A dodecomino in the magnetic field B = 1.5

· · · · ■
■ ■ ■ ■ ■
■ ■ ■ ■ ·
■ ■ · · ·

These unit squares have the origin at the picture's lower left corner. Bound the lowest eigenvalue λ₁ of the continuum (−i∇ − A)², with curl A = B and hard walls.

Bounds, including that on |A|, are rounded outwards (lower ones down, upper ones up). Percentages come from the printed bounds.

The flux is 1.5×12/2π = 2.86 quanta. Take A = B(0.1x − 0.6y + 1, 0.4x − 0.1y − 0.7).

hull corner | A/B | squared
(0, 3) | (−0.8, −1) | 1.64
(0, 0) | (1, −0.7) | 1.49
(2, 0) | (1.2, 0.1) | 1.45
(4, 1) | (0.8, 0.8) | 1.28
(5, 2) | (0.3, 1.1) | 1.3
(5, 4) | (−0.9, 0.9) | 1.62
(4, 4) | (−1, 0.5) | 1.25

So |A| ≤ 1.29B, and by the triangle inequality no √λₙ moves faster than 1.29 per unit of B. If the bound so carried for level n exceeds Ritz value n − 1, Lehmann–Goerisch restores tight lower bounds below n. Each step thus spends at least one level. At B = 0, where Lehmann–Goerisch starts the chain from Liu's bound on a higher level, 2.5311 ≤ λ₁ ≤ 2.5313. Each row carries one bound to the next field, checks it against the Ritz value below it, and encloses λ₁ there.

at the old B | new B | carried bound | Ritz | λ₁
λ₂₀ ≥ 28.89 | 0.18 | (√28.89 − 0.2322)² ≥ 26.44 | λ₁₉ ≤ 26.26 | 2.535 to 2.536
λ₁₉ ≥ 26.08 | 0.21 | (√26.08 − 0.0387)² ≥ 25.68 | λ₁₈ ≤ 25.42 | 2.536 to 2.537
λ₁₈ ≥ 25.22 | 0.24 | (√25.22 − 0.0387)² ≥ 24.83 | λ₁₇ ≤ 24.67 | 2.538 to 2.539
λ₁₇ ≥ 24.45 | 0.32 | (√24.45 − 0.1032)² ≥ 23.44 | λ₁₆ ≤ 23.25 | 2.543 to 2.545
λ₁₆ ≥ 23.08 | 0.37 | (√23.08 − 0.0645)² ≥ 22.46 | λ₁₅ ≤ 22.20 | 2.548 to 2.549
λ₁₅ ≥ 22.06 | 0.51 | (√22.06 − 0.1806)² ≥ 20.39 | λ₁₄ ≤ 20.26 | 2.563 to 2.564
λ₁₄ ≥ 20.20 | 0.57 | (√20.20 − 0.0774)² ≥ 19.51 | λ₁₃ ≤ 19.35 | 2.571 to 2.572
λ₁₃ ≥ 19.27 | 0.67 | (√19.27 − 0.129)² ≥ 18.15 | λ₁₂ ≤ 17.98 | 2.586 to 2.588
λ₁₂ ≥ 17.95 | 0.77 | (√17.95 − 0.129)² ≥ 16.87 | λ₁₁ ≤ 16.80 | 2.604 to 2.605
λ₁₁ ≥ 16.69 | 0.92 | (√16.69 − 0.1935)² ≥ 15.14 | λ₁₀ ≤ 14.99 | 2.635 to 2.637
λ₁₀ ≥ 14.93 | 1.01 | (√14.93 − 0.1161)² ≥ 14.04 | λ₉ ≤ 13.96 | 2.657 to 2.658
λ₉ ≥ 13.91 | 1.16 | (√13.91 − 0.1935)² ≥ 12.50 | λ₈ ≤ 12.37 | 2.697 to 2.698
λ₈ ≥ 12.35 | 1.25 | (√12.35 − 0.1161)² ≥ 11.54 | λ₇ ≤ 11.49 | 2.723 to 2.724
λ₇ ≥ 11.42 | 1.37 | (√11.42 − 0.1548)² ≥ 10.39 | λ₆ ≤ 10.27 | 2.761 to 2.763
λ₆ ≥ 10.21 | 1.43 | (√10.21 − 0.0774)² ≥ 9.721 | λ₅ ≤ 9.557 | 2.782 to 2.783
λ₅ ≥ 9.484 | 1.5 | (√9.484 − 0.0903)² ≥ 8.935 | λ₄ ≤ 7.776 | 2.80692 to 2.80714

After 16 steps with 1426 quintic functions (4.5 s), 2.80692 ≤ λ₁ ≤ 2.80714, a width of 0.080% of the magnetic shift, which is about 2.80714 − 2.5311 = 0.27604. Also 4.193 ≤ λ₂ ≤ 4.194 and 5.989 ≤ λ₃ ≤ 5.991. The Landau bound λ₁ ≥ B reaches 53% of λ₁, and the diamagnetic bound, which is the field-free 2.5311, reaches 90%. Uncertified, the field-free state has the position covariance C ≈ [0.497, 0.103; 0.103, 0.245], so its shift B² det C/tr C ≈ 0.337 in the best linear gauge is 1.22 times the true one.